Ternary alloy on the honeycomb lattice: how to share the energy among clusters

The infinite honeycomb lattice consists of the integer points (x, y) with x − y not divisible by 3, with metric R² = x² + xy + y². Each site holds an atom X, Y or Z. An X or Y has the energy −μ, and a pair of them has V, labelled by its symmetry class and species. Z has no energy.

class | R² | example | pairs per site
1 | 1 | (1,0) to (0,1) | 3/2
3 | 4 | (−1,0) to (1,0) | 3/2

Bound the ground-state energy per site, E₀, for (V₁_XX, V₁_YY, V₁_XY, V₃_XX, V₃_YY, V₃_XY, μ_X, μ_Y) = (6, 3, 5, −1, 1, 1, 5, 4), (8, 7, 3, −2, 2, −2, 5, 6) and (12, 9, 8, −3, −2, −1, 19, 17).

With θ and P the fractions of sites and of ordered pairs that hold those species, the energy per site is E = (3/2)V₁_XX P₁_XX + (3/2)V₁_YY P₁_YY + 3V₁_XY P₁_XY + (3/2)V₃_XX P₃_XX + (3/2)V₃_YY P₃_YY + 3V₃_XY P₃_XY − μ_X θ_X − μ_Y θ_Y. If a cluster's energy ε averages to E over its symmetry images, then E₀ ≥ min ε. Equal shares divide each coefficient by the number of such terms in the cluster. Optimized shares, from a linear program, move weight between terms that are congruent under the lattice's symmetries. Consistent marginals also allow differences of congruent products that are not in H, which average to zero too. Every bound is checked exactly on all states. The clusters need not be nested, and a site's letter also stands for its value.

sites | cluster | terms in θ_X, θ_Y, P₁_XX, P₁_YY, P₁_XY, P₃_XX, P₃_YY, P₃_XY | states up to symmetry
4 | a (0,−1), b (−1,0), c (1,0), d (0,1) | 4, 4, 2, 2, 4, 2, 2, 4 | 27
6 | a (1,0), b (2,0), c (0,1), d (2,1), e (0,2), f (1,2) | 6, 6, 6, 6, 12, 3, 3, 6 | 92
7 | a (1,−1), b (−1,0), c (1,0), d (2,0), e (−1,1), f (0,2), g (1,2) | 7, 7, 4, 4, 8, 4, 4, 8 | 1134

The 4-site cluster can be checked by hand. The table below lists its states up to symmetry, with their sums of the terms in θ_X, θ_Y, P₁_XX, P₁_YY, P₁_XY, P₃_XX, P₃_YY, P₃_XY, and their energies.
For (6, 3, 5, −1, 1, 1, 5, 4), equal shares for (θ_X, θ_Y, P₁_XX, P₁_YY, P₁_XY, P₃_XX, P₃_YY, P₃_XY) are (−5/4, −1, 9/2, 9/4, 15/4, −3/4, 3/4, 3/4), which gives ε₁ ≥ −13/4.
For (8, 7, 3, −2, 2, −2, 5, 6), equal shares are (−5/4, −3/2, 6, 21/4, 9/4, −3/2, 3/2, −3/2), which gives ε₂ ≥ −17/4.
For (12, 9, 8, −3, −2, −1, 19, 17), equal shares are (−19/4, −17/4, 9, 27/4, 6, −9/4, −3/2, −3/4), which gives ε₃ ≥ −47/4.

abcd | sums of its terms | 4ε₁ | 4ε₂ | 4ε₃
ZZZZ | 0, 0, 0, 0, 0, 0, 0, 0 | 0 | 0 | 0
ZZZX | 1, 0, 0, 0, 0, 0, 0, 0 | −5 | −5 | −19
ZZZY | 0, 1, 0, 0, 0, 0, 0, 0 | −4 | −6 | −17
ZZXX | 2, 0, 1, 0, 0, 0, 0, 0 | 8 | 14 | −2
ZZXY | 1, 1, 0, 0, 1, 0, 0, 0 | 6 | −2 | −12
ZZYY | 0, 2, 0, 1, 0, 0, 0, 0 | 1 | 9 | −7
ZXZX | 2, 0, 0, 0, 0, 0, 0, 0 | −10 | −10 | −38
ZXZY | 1, 1, 0, 0, 0, 0, 0, 0 | −9 | −11 | −36
ZXXZ | 2, 0, 0, 0, 0, 1, 0, 0 | −13 | −16 | −47
ZXXX | 3, 0, 1, 0, 0, 1, 0, 0 | 0 | 3 | −30
ZXXY | 2, 1, 0, 0, 1, 1, 0, 0 | −2 | −13 | −40
ZXYZ | 1, 1, 0, 0, 0, 0, 0, 1 | −6 | −17 | −39
ZXYX | 2, 1, 0, 0, 1, 0, 0, 1 | 4 | −13 | −34
ZXYY | 1, 2, 0, 1, 0, 0, 0, 1 | −1 | −2 | −29
ZYZY | 0, 2, 0, 0, 0, 0, 0, 0 | −8 | −12 | −34
ZYXX | 2, 1, 1, 0, 0, 0, 0, 1 | 7 | 2 | −22
ZYXY | 1, 2, 0, 0, 1, 0, 0, 1 | 5 | −14 | −32
ZYYZ | 0, 2, 0, 0, 0, 0, 1, 0 | −5 | −6 | −40
ZYYX | 1, 2, 0, 0, 1, 0, 1, 0 | 5 | −2 | −35
ZYYY | 0, 3, 0, 1, 0, 0, 1, 0 | 0 | 9 | −30
XXXX | 4, 0, 2, 0, 0, 2, 0, 0 | 10 | 16 | −22
XXXY | 3, 1, 1, 0, 1, 1, 0, 1 | 14 | 0 | −26
XXYY | 2, 2, 1, 1, 0, 0, 0, 2 | 15 | 11 | −15
XYXY | 2, 2, 0, 0, 2, 0, 0, 2 | 18 | −16 | −30
XYYX | 2, 2, 0, 0, 2, 1, 1, 0 | 12 | −4 | −39
XYYY | 1, 3, 0, 1, 1, 0, 1, 1 | 13 | 7 | −28
YYYY | 0, 4, 0, 2, 0, 0, 2, 0 | 8 | 30 | −26

For (6, 3, 5, −1, 1, 1, 5, 4), take species X where x − y ≡ 2 mod 3; otherwise species Z (2-site cell). Its moments (θ_X, θ_Y, P₁_XX, P₁_YY, P₁_XY, P₃_XX, P₃_YY, P₃_XY) are (1/2, 0, 0, 0, 0, 0, 0, 0), so E₀ ≤ −5/2. The table gives a lowest state of each cluster under equal shares, and its lower bounds. Gaps, in brackets, are relative to the ordering energy (a uniformly random configuration’s energy minus this one’s), 1/2 + 5/2 = 3. An entry “same” repeats the bound to its left.

sites | lowest state | equal | optimized | marginals
4 | ZXXZ | −13/4 (25%) | same | same
6 | ZXXZZX | −5/2 | same | same
7 | XZZXXXZ | −101/28 (37%) | −13/4 (25%) | −5/2

So E₀ = −5/2. On 7 sites equal shares pick XZZXXXZ, which, averaged over the cluster's symmetries, gives ⟨aˣ⟩ = 1 but ⟨bˣ⟩ = 0 (aˣ is 1 if a holds X, and otherwise 0), although these are congruent. On 7 sites optimized shares still allow ZXXZZZX (1/2) and XZZXXXZ (1/2), which give ⟨aˣbˣ⟩ = 0 but ⟨eˣfˣ⟩ = 1/2.

For (8, 7, 3, −2, 2, −2, 5, 6), take species Z at (0,1), (2,1); species Y at (1,0), (0,2), (1,3); otherwise species X, with periods (2,2), (−2,4) (8-site 2×2 cell). Its moments are (3/8, 3/8, 0, 0, 1/4, 0, 0, 3/8), so E₀ ≤ −33/8. Gaps, in brackets, are relative to the ordering energy, −5/6 + 33/8 = 79/24.

sites | lowest state | equal | optimized | marginals
4 | ZXYZ | −17/4 (3.8%) | same | same
6 | ZXXYYZ | −25/6 (1.3%) | same | same
7 | XZZXYYZ | −65/14 (16%) | −17/4 (3.8%) | −25/6 (1.3%)

So −25/6 ≤ E₀ ≤ −33/8. On 7 sites equal shares pick XZZXYYZ, which gives ⟨bˣcʸ⟩ = 0 but ⟨aˣeʸ⟩ = 1.

For (12, 9, 8, −3, −2, −1, 19, 17), take species Y at (0,1), (2,1), (0,5), (0,7); species X at (1,0), (4,0), (5,1), (1,2), (0,4), (1,5); otherwise species Z, with periods (2,2), (6,−6) (16-site cell). Its moments are (3/8, 1/4, 0, 0, 1/8, 1/6, 1/4, 0), so E₀ ≤ −79/8. Gaps, in brackets, are relative to the ordering energy, −7 + 79/8 = 23/8.

sites | lowest state | equal | optimized | marginals
4 | ZXXZ | −47/4 (65%) | same | same
6 | ZXYYXZ | −21/2 (22%) | same | same
7 | XZZXXXZ | −367/28 (112%) | −47/4 (65%) | −21/2 (22%)

So −21/2 ≤ E₀ ≤ −79/8. On 7 sites optimized shares still allow ZXXZZZX (1/2) and XZZXXXZ (1/2), which give ⟨aˣfˣ⟩ = 1/2 but ⟨bˣfˣ⟩ = 0.

The linear programs for the two largest clusters took 0.05 s on 6 sites and 0.5 s on 7 sites.